Exactly solvable pieces for the spin-3/2 Heisenberg model on the octahedral lattice

Spins 3/2 sit on the infinite octahedral lattice (corner-sharing octahedra, as the anions of a cubic perovskite). Its 3D cell has three sites (A1 to A3), and A2(−1,0,0) is A2 shifted by (−1,0,0) cells. Each cell's twelve bonds are equivalent, with J = 1: A1–A2, A1–A2(−1,0,0), A1–A2(0,0,1), A1–A2(−1,0,1), A1–A3, A1–A3(−1,0,0), A1–A3(0,1,0), A1–A3(−1,1,0), A2–A3, A2–A3(0,1,0), A2–A3(0,0,−1), A2–A3(0,1,−1).
H = Σ J Sᵢ·Sⱼ counts each bond once, with ħ = 1. Bound the ground-state energy per site, e.

Decimal bounds are rounded outwards (lower ones down, upper ones up). Gaps and percentages come from the printed numbers.

Let c be the mean of ⟨S·S⟩ over the bonds. There are 4 bonds per site, so e = 4c. An operator inequality on a small piece, averaged over its symmetry copies, constrains c in any state. Minimizing e under such constraints gives a lower bound. A piece's sites are numbered as listed, and a sum of spins shares its letter with its quantum number.

Single bonds allow −15/4 ≤ c ≤ 9/4, so e ≥ −15, with the optimum c = −15/4.

Stars.
(a) On the eight-arm star {A1, A2, A3, A2(−1,0,0), A2(0,0,1), A3(−1,0,0), A3(0,1,0), A2(−1,0,1), A3(−1,1,0)}, K = S₂+…+S₉ and T = S₁+K give S₁·K = (1/2)T(T+1) − (1/2)K(K+1) − 15/8, with minimum −39/2 at (K, T) = (12, 21/2) (next −18 at (11, 19/2), then −33/2 at (10, 17/2)). Its eight bonds give 8c ≥ −39/2, which the last optimum's −30 violates.
By (a), e = (1/2)(8c) ≥ −39/4, now at c = −39/16.

Simplices.
(b) On the triangle {A1, A2, A3}, T = S₁+S₂+S₃ gives S₁·S₂ + S₁·S₃ + S₂·S₃ = (1/2)T(T+1) − 45/8, with minimum −21/4 at T = 1/2 (next −15/4 at 3/2, then −5/4 at 5/2). Its three bonds give 3c ≥ −21/4, which the last optimum's −117/16 violates.
By (b), e = (4/3)(3c) ≥ −7, now at c = −7/4.

Complete multipartite pieces.
(c) On the square pyramid {A1, A2, A2(0,0,1), A3, A3(0,1,0)}, K = S₂+S₃, L = S₄+S₅ and T = S₁+K+L give S₁·K + S₁·L + K·L = (1/2)T(T+1) − (1/2)L(L+1) − (1/2)K(K+1) − 15/8, with minimum −27/2 at (K, L, T) = (3, 3, 1/2) (next −12 at (3, 3, 3/2)). Its eight bonds give 8c ≥ −27/2, which the last optimum's −14 violates.
By (c), e = (1/2)(8c) ≥ −27/4, now at c = −27/16.

Pieces with weighted inner bonds.
(d) On the 9-site piece {A1, A2, A2(0,0,1), A3, A3(0,1,0), A2(−1,0,0), A2(−1,0,1), A3(−1,0,0), A3(−1,1,0)}, K = S₂+S₃, L = S₄+S₅, M = K+L, N = S₆+S₇, P = S₈+S₉, Q = N+P, R = M+Q and T = S₁+R give 8S₁·R + 3N·P + 3K·L = 4T(T+1) − 4R(R+1) + (3/2)Q(Q+1) − (3/2)P(P+1) − (3/2)N(N+1) + (3/2)M(M+1) − (3/2)L(L+1) − (3/2)K(K+1) − 15, with minimum −120 at (K, L, M, N, P, Q, R, T) = (3, 3, 3, 3, 3, 3, 6, 9/2), (3, 3, 3, 3, 3, 4, 7, 11/2) and (3, 3, 4, 3, 3, 4, 8, 13/2) (next −117), up to swapping like groups of sites. Its 16 bonds, counted with their weights, give 88c ≥ −120, which the last optimum's −297/2 violates.
By (d), e = (1/22)(88c) ≥ −60/11, now at c = −15/11.

Trial states give upper bounds.
Point the spins in a plane, with A1 at 0°, A2 at 120°, A3 at 240° in every cell. Then c = (9/4)cos 120°, so e ≤ −9/2 = −4.5.
Put A3 down and A1 and A2 up in every cell. Then 8 of 12 bonds are antiparallel, so c = −3/4 and e ≤ −3.
On each antiparallel bond, with i up and j down, now apply exp(−2iθ SˣᵢSʸⱼ), and write s = sin θ, u = cos θ. These gates commute, and a partner of spin S shortens a site's mean spin by u^(2S). Summing 2S over a site's partners gives m = 12 (A1, A2) and 24 (A3). With g = uᵐ⁻¹, a gated bond's ⟨S·S⟩ is multiplied by gᵢgⱼ + s(gᵢ + gⱼ), and any other's by u^(2S) for each partner that its ends don't share:
  c = (3/4)u¹² − (3/2)u³⁴ − (3/2)su¹¹ − (3/2)su²³
At s = 0.07, c ≈ −0.853046 and e ≤ −3.4121.

Each row keeps the pieces above it, except in the last column. Gaps run from the exact fractions above to the −9/2 of the coplanar state, relative to its magnitude.
pieces added | inequalities kept for these pieces (the strongest for each left side) | e ≥ | gap | e ≥ from these and single bonds
single bonds | 2 | −15.0000 | 233% | −15.0000
stars | 1 | −9.7500 | 117% | −9.7500
simplices | 1 | −7.0000 | 56% | −7.0000
complete multipartite pieces | 1 | −6.7500 | 50% | −6.7500
pieces with weighted inner bonds | 2 | −5.4546 | 21% | −5.4546
Of the inequalities kept in all rows together, one isn't printed above, as no bound in the table needs it.

So −5.4546 ≤ e ≤ −4.5000.